Boundary terms in a cluster bound for the t–J–V model on the square lattice of columnar dimers at n = 1/4

Spin-½ electrons move on an infinite two-dimensional lattice with sites A and B in each cell, and the operators c are projected so that no site is doubly occupied. Each cell's bonds, with the far end's cell offset in brackets, are of three types:
  α (dimers): A–B, with t = 1, V = 1, J = 1
  β (between dimers): B–A(1,0), with t = 0.3, V = 0.3, J = 0.09
  γ (between dimers): A–A(0,1), B–B(0,1), with t = 0.3, V = 0.3, J = 0.09
Each site has four bonds.

  H = Σ_bonds [−t T_ij + V n_i n_j + J(S_i·S_j − (1/4) n_i n_j)],

with T_ij = Σ_σ (c†_iσ c_jσ + h.c.), n_i = n_i↑ + n_i↓ and S_i the spin at i. There are n = 1/4 electrons per site, or 1/2 per cell, and e is the ground-state energy per site.

Take the cluster A00 B00 A01 B01 A10 B10 A11 B11, with sites numbered 1 to 8 in that order. Sites are named by position, so B10 is site B of cell (1,0). Which equalities between the means of equivalent operators raise its lower bound on e most, starting from equal weights?

Bounds are rounded outwards (lower ones down, upper ones up). Gaps and percentages come from the printed numbers.

Averaging a ground state over the lattice's symmetries keeps its energy and gives equivalent terms equal means. All sites are equivalent. So if a cluster operator h has the same total coefficient, for each type of term, as one cell of H − μ Σ n_i, then 2e − 0.5μ = ⟨h⟩, which is at least the lowest level λ of h over all sectors of particle number and Sᶻ. Each bound has its own best μ, and a cluster's means refer to a mixture of the lowest states of h with the right density. The cluster has the bonds α 12 34 56 78, β 25 47, γ 13 24 57 68. Equal weights give
  h = −0.25(T_12 + T_34 + T_56 + T_78) − 0.15(T_13 + T_24 + T_25 + T_47 + T_57 + T_68) + 0.25(S_1·S_2 + S_3·S_4 + S_5·S_6 + S_7·S_8) + 0.1875(n_1 n_2 + n_3 n_4 + n_5 n_6 + n_7 n_8) + 0.045(S_1·S_3 + S_2·S_4 + S_2·S_5 + S_4·S_7 + S_5·S_7 + S_6·S_8) + (111/800)(n_1 n_3 + n_2 n_4 + n_2 n_5 + n_4 n_7 + n_5 n_7 + n_6 n_8) − μ[0.25(n_1 + n_2 + n_3 + n_4 + n_5 + n_6 + n_7 + n_8)],
and e ≥ −0.42646 at μ ≈ −0.61. The largest sector has 560 states. Some of the means that should agree are (uncertified)
  T_13 0.439, T_24 0.477;
  n_1 n_3 0.006, n_2 n_4 0.025;
  n_1 0.228, n_2 0.272.

Upper bounds come from trial states. Uncorrelated sites, filled at random, have energy about 0.04945. A Fermi sea with one fixed spin direction on each site (a net spin of 0.12 per site) gives e ≤ −0.33532. Separate strips holding 5/6 of the bonds, in matrix-product states of bond dimension 50, give e ≤ −0.32983. A gap is the distance from a lower bound to −0.33532, relative to the energy 0.04945 + 0.33532 = 0.38477 gained over the uncorrelated sites.

If operators F and G are equivalent in the lattice, a multiple of F − G may be added to h, and the best one forces ⟨F⟩ = ⟨G⟩. Below, operators are averaged over the permutations generated by (1 3)(2 4)(5 7)(6 8) and (1 6)(2 5)(3 8)(4 7). We write S_ij = ½ c†_i σ c_j + h.c. (σ being the Pauli matrices). For the five types of operator whose means disagree most, among simple ones on up to three orbitals, imposing just the most violated relation gives
  n_2 − n_1, with mean 0.044: e ≥ −0.42541;
  T_24 − T_13, with mean 0.038: e ≥ −0.42620;
  n_2 T_34 − n_1 T_34, with mean 0.024: e ≥ −0.42322;
  n_2 n_4 − n_1 n_3, with mean 0.019: e ≥ −0.42322;
  S_1·S_34 − S_2·S_34, with mean 0.018: e ≥ −0.42322.
Each step below makes such trials and keeps the best, reoptimizing all coefficients. An arrow is a translation, and ~ another symmetry.
step | F | G | their sites | ⟨F⟩, ⟨G⟩ before | both after | lower bound | its rise as a share of the starting gap
1 | n_2 T_34 | n_1 T_34 | B00 A01 B01 ~ A00 A01 B01 | 0.045, 0.021 | 0.033 | −0.42322 | 3.6%
2 | n_2 | n_1 | B00 ~ A00 | 0.256, 0.244 | 0.250 | −0.42311 | 0.1%
3 | T_13 | T_24 | A00 A01 ~ B00 B01 | 0.467, 0.461 | 0.466 | −0.42248 | 0.7%

Step 1 brings in operators that h did not contain. Rounded to three decimals, the final certificate, at μ = −0.859, adds to h
  −0.161(n_2 T_34 − n_1 T_34) + 0.839(n_2 − n_1) + 0.406(T_13 − T_24).
With 0, 1, 2, … electrons the lowest levels are about 0.00, −0.27, −0.415, −0.414, −0.36, −0.02, 0.46, 1.40, 2.54. The proved minimum gives e ≥ [−0.41545 − 0.859 × 0.5]/2 ≥ −0.42248.

Optimizing the weights of H's terms imposes 4 relations and gives −0.42248. Whole families add next to nothing to that. The trials were of n_k T_ij, S_k·S_ij, n_k n_i n_j and n_k S_i·S_j, alone and in combination.

The gap 0.08716 of the best bound splits among the terms of H by the difference of their uncertified means:
term | coefficient per site | mean in the bound | in the best trial state | part of the gap
T_ij on α bonds | −0.5 | 0.481 | 0.492 | −0.006
S_i·S_j on α bonds | 0.5 | −0.006 | 0.001 | 0.004
n_i n_j on α bonds | 0.375 | 0.008 | 0.002 | −0.002
T_ij on β bonds | −0.15 | 0.328 | 0.139 | 0.028
S_i·S_j on β bonds | 0.045 | −0.031 | 0.014 | 0.002
n_i n_j on β bonds | 111/800 | 0.042 | 0.058 | 0.002
T_ij on γ bonds | −0.3 | 0.466 | 0.301 | 0.050
S_i·S_j on γ bonds | 0.09 | −0.009 | 0.010 | 0.002
n_i n_j on γ bonds | 0.2775 | 0.013 | 0.040 | 0.007

Result: −0.42248 ≤ e ≤ −0.33532, a gap of 23%. The lower bound comes from step 3, as worked above.